Stability against breakup of an exciton on a neutral double donor with hole mass 1 and electron mass 8

Five point charges move in continuous three-dimensional space, with H = Σ pᵢ²/2mᵢ + Σᵢ<ⱼ qᵢqⱼ/rᵢⱼ and ħ = 1. Particles 1 to 5 have charges +2, −1, −1, −1, +1 and masses ∞, 8, 8, 8, 1. E is the bottom of the spectrum. No exclusion principle is imposed, as if identical particles were bosons or all had different internal states. Labels such as 12 name groups of particles. Is there a bound state, and by how much?

All bounds are rounded outwards (lower ones down, upper ones up), with T rounded up. Percentages come from the printed numbers and, except the first trial function's, are rounded down.

By the HVZ theorem the continuum starts at the lowest breakup into two fragments. A trial energy proves binding only against lower bounds on those. A fragment with no attraction counts as 0, and a pair with attraction −g/r and ν = 1/mᵢ + 1/mⱼ has −g²/(2ν). Triples are bounded below by a verified local energy (Barta) or by their pairs, and quadruples by a splitting into triples. Upper bounds come from Gaussians or from their own breakups. Rounded outwards:
12, 13, 14: g = 2, ν = 0.125, energy −16
25, 35, 45: g = 1, ν = 1.125, energy [−0.4445, −0.4444]
123, 124, 134: [−23.2944, −23.2297], at least 45% below its pair 12
125, 135, 145: [−16.0216, −16.0000], not shown to be below its pair 12
235, 245, 345: [−0.4890, −0.4874], at least 9.6% below its pair 25
1234: [−25.3923, −24.4092]
1235, 1245, 1345: [−23.7313, −23.2297]
2345: [−0.7514, −0.4874]

The breakups, up to symmetry, are:
fragments | their charges | energy
1234 + 5 | −1, +1 | [−25.3923, −24.4092]
123 + 45 | 0, 0 | [−23.7389, −23.6741]
1235 + 4 | +1, −1 | [−23.7313, −23.2297]
235 + 14 | −1, +1 | [−16.4890, −16.4874]
125 + 34 | +2, −2 | [−16.0216, −16.0000]
2345 + 1 | −2, +2 | [−0.7514, −0.4874]
234 + 15 | −3, +3 | 0
The lowest is 1234 + 5. If the lowest breakup has oppositely charged fragments, their 1/r tail binds them. So it's enough to get below the breakups whose fragments aren't oppositely charged, which lie at or above −23.7389 (123 + 45). The fragments 1234 + 5 already do, so the system is bound whatever a trial function gives.

A first trial function is exp(−Σ aᵢⱼrᵢⱼ²), with a₁₂ = a₁₃ = a₁₄ = 30, a₂₅ = a₃₅ = a₄₅ = 0.081 and the rest zero. Its kinetic energy is (3/2)Σaν ≈ (3/2)(3 × 30 × 0.125 + 3 × 0.081 × 1.125) ≈ 17.29. Each ⟨1/r⟩ is √(8/(πΩ)), where Ω is the pair's resistance in a network of conductances aᵢⱼ: Ω₁₂ = Ω₁₃ = Ω₁₄ = 0.03327, Ω₁₅ = 4.126, Ω₂₃ = Ω₂₄ = Ω₃₄ = 0.06649, Ω₂₅ = Ω₃₅ = Ω₄₅ = 4.137. The potential energy is −6 × 8.749 + 2 × 0.7856 + 3 × 6.189 − 3 × 0.7846 ≈ −34.71. The total, about −17.42, is 31% short of −25.3923.

Sums of such Gaussians, symmetrized and with every aᵢⱼ locally optimized as a random search adds terms, under a growing cap on their widths, give in ball arithmetic the upper bounds U. Margins are relative, and rounded down.
Gaussians | U | margin below −25.3923 | below −24.4092 (no proof) | seconds
1 | −22.05 | −13.2% | −9.67% | 0.03
4 | −24.51 | −3.48% | 0.412% | 0.2
12 | −24.79 | −2.38% | 1.56% | 0.9
35 | −24.8664 | −2.08% | 1.87% | 2.2
100 | −24.8807 | −2.02% | 1.93% | 7.0
300 | −24.8822 | −2.01% | 1.93% | 47

The system is bound, as argued above. But U doesn't get below −25.3923, so no least binding energy is proved. A separate splitting of H into triples gives E ≥ −26.723, so the binding energy is at most 2.32.

In the last trial state (⟨1/r⟩ is rounded so as to raise the energy, and ⟨r⟩ is uncertified):
pairs | qᵢqⱼ | ⟨1/r⟩ | ⟨r⟩ | ⟨r⟩ of the pair alone
12, 13, 14 | −2 | 10.979 | 0.160 | 0.0938
15 | +2 | 0.91720 | 1.59 | –
23, 24, 34 | +1 | 5.6764 | 0.251 | –
25, 35, 45 | −1 | 0.91651 | 1.60 | 1.69
Its potential energy is thus V ≤ −49.759, and its kinetic energy is found to be T ≤ 65.194/m₂ + 65.194/m₃ + 65.194/m₄ + 0.43488/m₅. For other masses the same state, best dilated, gives E ≤ −V²/(4T). That proves binding if it's below each breakup whose fragments don't have opposite charges, since a 1/r tail binds any that do. For a fragment of three or more, lighter particles keep the lower bound, and ones f times as heavy at worst multiply it by f. For example:
change | T | E ≤ | those breakups ≥ | verdict
m₂ × 0.5 | 33.032 | −18.739 | −23.739 (123 + 45) | undecided
m₂ × 0.9 | 25.789 | −24.002 | −23.739 (123 + 45) | bound
m₂ × 1.1 | 24.142 | −25.639 | −26.069 (123 + 45) | undecided
m₂ × 2 | 20.809 | −29.746 | −47.034 (123 + 45) | undecided
m₅ × 0.5 | 25.318 | −24.448 | −23.530 (123 + 45) | bound
m₅ × 0.9 | 24.931 | −24.828 | −23.699 (123 + 45) | bound
m₅ × 1.1 | 24.844 | −24.915 | −23.778 (123 + 45) | bound
m₅ × 2 | 24.666 | −25.094 | −24.095 (123 + 45) | bound